Pairing of 11 active neutrons in the orbits above ⁵⁶Ni: quasi-spin bounds

Above a frozen core, the model keeps four levels (p3/2, f5/2, p1/2, g9/2) at ε = 0, 0.8, 1.1, 3.5 MeV, with room for 2, 3, 1, 5 time-reversed pairs. Of the 11 neutrons, one in p3/2 stays unpaired (seniority 1), and its fixed energy 0 is left out. With p_j pairs in level j, and S₊ = Σ S_j₊ creating a pair in any state,
H = 1.6 p₂ + 2.2 p₃ + 7 p₄ − G S₊S₋, G = 2 MeV.
Bound the lowest energy E in this sector.

Bounds are rounded outwards (lower ones down, upper ones up), and the terms that go into them to the safe side. Gaps come from the printed numbers, unless stated otherwise.

Blocking leaves Ω = 1, 3, 1, 5 places for 5 pairs. The levels are quasi-spins 1/2, 3/2, 1/2, 5/2, with S_j₊S_j₋ = p_j(Ω_j − p_j + 1). The Fermi sea p = (1, 3, 1, 0) gives E ≤ 7 − 2·(1·1 + 3·1 + 1·1) = −3. The total quasi-spin is ≤ 5, so its Casimir gives S₊S₋ ≤ 5·6 = 30 and E ≥ 7 − 2·30 = −53. The state φ that attains 30 fills each level to 1/2, and has energy (1/2)·42 − 60 ≤ −39.0.

Cauchy–Schwarz. Here the hole ordering S₊S₋ = S₋S₊ does better. With weights w = 0.15, 0.26, 0.15, 0.44 of sum 1, S₋S₊ ≤ Σ S_j₋S_j₊/w_j, so H ≥ Σ f_j(p_j) with convex f_j:
f₁ = −(2/0.15)(p + 1)(1 − p), increments 13.3
f₂ = 1.6 p − (2/0.26)(p + 1)(3 − p), increments −6.1, 9.3, 24.7
f₃ = 2.2 p − (2/0.15)(p + 1)(1 − p), increments 15.5
f₄ = 7 p − (2/0.44)(p + 1)(5 − p), increments −6.6, 2.5, 11.5, 20.6, 29.7
The 5 smallest increments end at 11.5 (next: 13.3) and give p = (0, 2, 0, 3), so E ≥ −13.34 − 19.88 − 13.34 − 15.37 ≥ −62.0.

Pair vibrations (RPA). Close the lowest three levels, with five pairs and energy 7. Let b = S_j₋/√Ω_j above and S_j₊/√Ω_j below. Then b†b is at most the number of excitations and [b, b†] ≤ 1, so Bogoliubov's sum of squares for true bosons, if stable, still bounds H from below. Give the bosons the coupling 0.26, and bound the other 1.74 of G by the Casimir. The modes solve
1/z + 3/(z − 1.6) + 1/(z − 2.2) + 5/(7 − z) = 1/0.26.
At z = 3.75 the left side is at most 0.2667 + 1.3954 + 0.6452 + 1.5385 < 1/0.26, so this chemical potential is stable, and the roots below that are ≤ 0.18, 2.01 and 3.75. Their shifts from the closed levels give the zero-point energy, so E ≥ 7 − (0.18 − 0) − (2.01 − 1.6) − (3.75 − 2.2) − 1.74·30 ≥ −47.4.

Barta. No off-diagonal element of H is positive, so E is at least the least local energy Hψ/ψ of any ψ > 0. With the amplitude Π x_j^p_j on each placement of the 5 pairs, Hψ/ψ = Σ 2ε_j p_j − G[5 + (Σ p_j/x_j)(Σ (Ω_j − p_j) x_j)]. For x = 1, 0.957, 0.956, 0.732, the five lowest of the 16 fillings p and the highest are
(1, 0, 0, 4): 28 − 2·(5 + 6.465·4.559) ≥ −40.95
(0, 0, 0, 5): 35 − 2·(5 + 6.831·4.827) ≥ −40.95
(1, 3, 0, 1): 11.8 − 2·(5 + 5.501·3.884) ≥ −40.94
(1, 3, 1, 0): 7 − 2·(5 + 5.181·3.66) ≥ −40.93
(1, 1, 0, 3): 22.6 − 2·(5 + 6.144·4.334) ≥ −40.66
(0, 2, 1, 2): 19.4 − 2·(5 + 5.869·4.153) ≥ −39.35
So E ≥ −40.95.

Two-level pieces. Write H as a sum of three pieces, each with one step of the spectrum and a share of G, so that E is at least the sum of their minima. With q pairs above level k, a piece is tridiagonal in q, for two quasi-spins that Perron–Frobenius makes maximal.
k | piece | quasi-spins | q | lowest ≥
1 | 1.6 q − 0.28 S₊S₋ | 1/2, 9/2 | 4 to 5 | −1.413
2 | 0.6 q − 0.18 S₊S₋ | 2, 3 | 1 to 5 | −3.734
3 | 4.8 q − 1.54 S₊S₋ | 5/2, 5/2 | 0 to 5 | −35.241
Piece 1 has diagonal (−0.6, 1) and off-diagonal −0.28·(5). Shifted by 1.413, its pivots are 0.813, 0.0022 > 0.
Piece 2 has diagonal (−1.2, −1.68, −1.44, −0.48, 1.2) and off-diagonal −0.18·(√40, √72, √72, √40). Shifted by 3.734, its pivots are 2.53, 1.54, 0.782, 0.270, 0.13 > 0.
Piece 3 has diagonal (−7.7, −15.22, −16.58, −11.78, −0.82, 16.3) and off-diagonal −1.54·(5, 8, 9, 8, 5). Shifted by 35.241, its pivots are 27.5, 17.9, 10.2, 4.57, 1.18, 1.1 > 0.
Summing all three, E ≥ −40.388.

The projected BCS state (S₁₊ + 0.92 S₂₊ + 0.9 S₃₊ + 0.7 S₄₊)⁵|blocked⟩/5! has a squared norm of about 33.3, the t⁵ coefficient of (1 + t) (1 + 0.8464 t)³ (1 + 0.81 t) (1 + 0.49 t)⁵. It has ⟨p⟩ ≈ 0.617, 1.72, 0.560, 2.11 and, from unrounded values, Σ 2ε_j⟨p_j⟩ ≤ 18.7233 and ⟨S₊S₋⟩ ≥ 29.42413, so E ≤ 18.7233 − 2·29.42413 ≤ −40.124. Barta's least and greatest local energies Hψ/ψ for a converged ψ > 0 (16 components, 10 ms) give −40.127 ≤ E ≤ −40.126, with ⟨p⟩ ≈ 0.615, 1.72, 0.556, 2.11. That upper bound is a gain of 37.126 MeV on the sea, of which this projected state misses 0.0054%.

The column G = 2 gives the gap from each lower bound above to −40.126, as a share of that gain. The other two use their own gains, and retuned, unrounded bounds.
method | G = 0.5 | G = 2 | G = 8 | time
Casimir | 315% | 35% | 7.4% | <1 ms
Cauchy–Schwarz | 78% | 59% | 54% | 90 ms
bosons | 126% | 20% | 4.3% | 70 ms
Barta | 58% | 2.2% | 0.11% | 30 ms
two-level pieces | 12% | 0.71% | 0.036% | 30 ms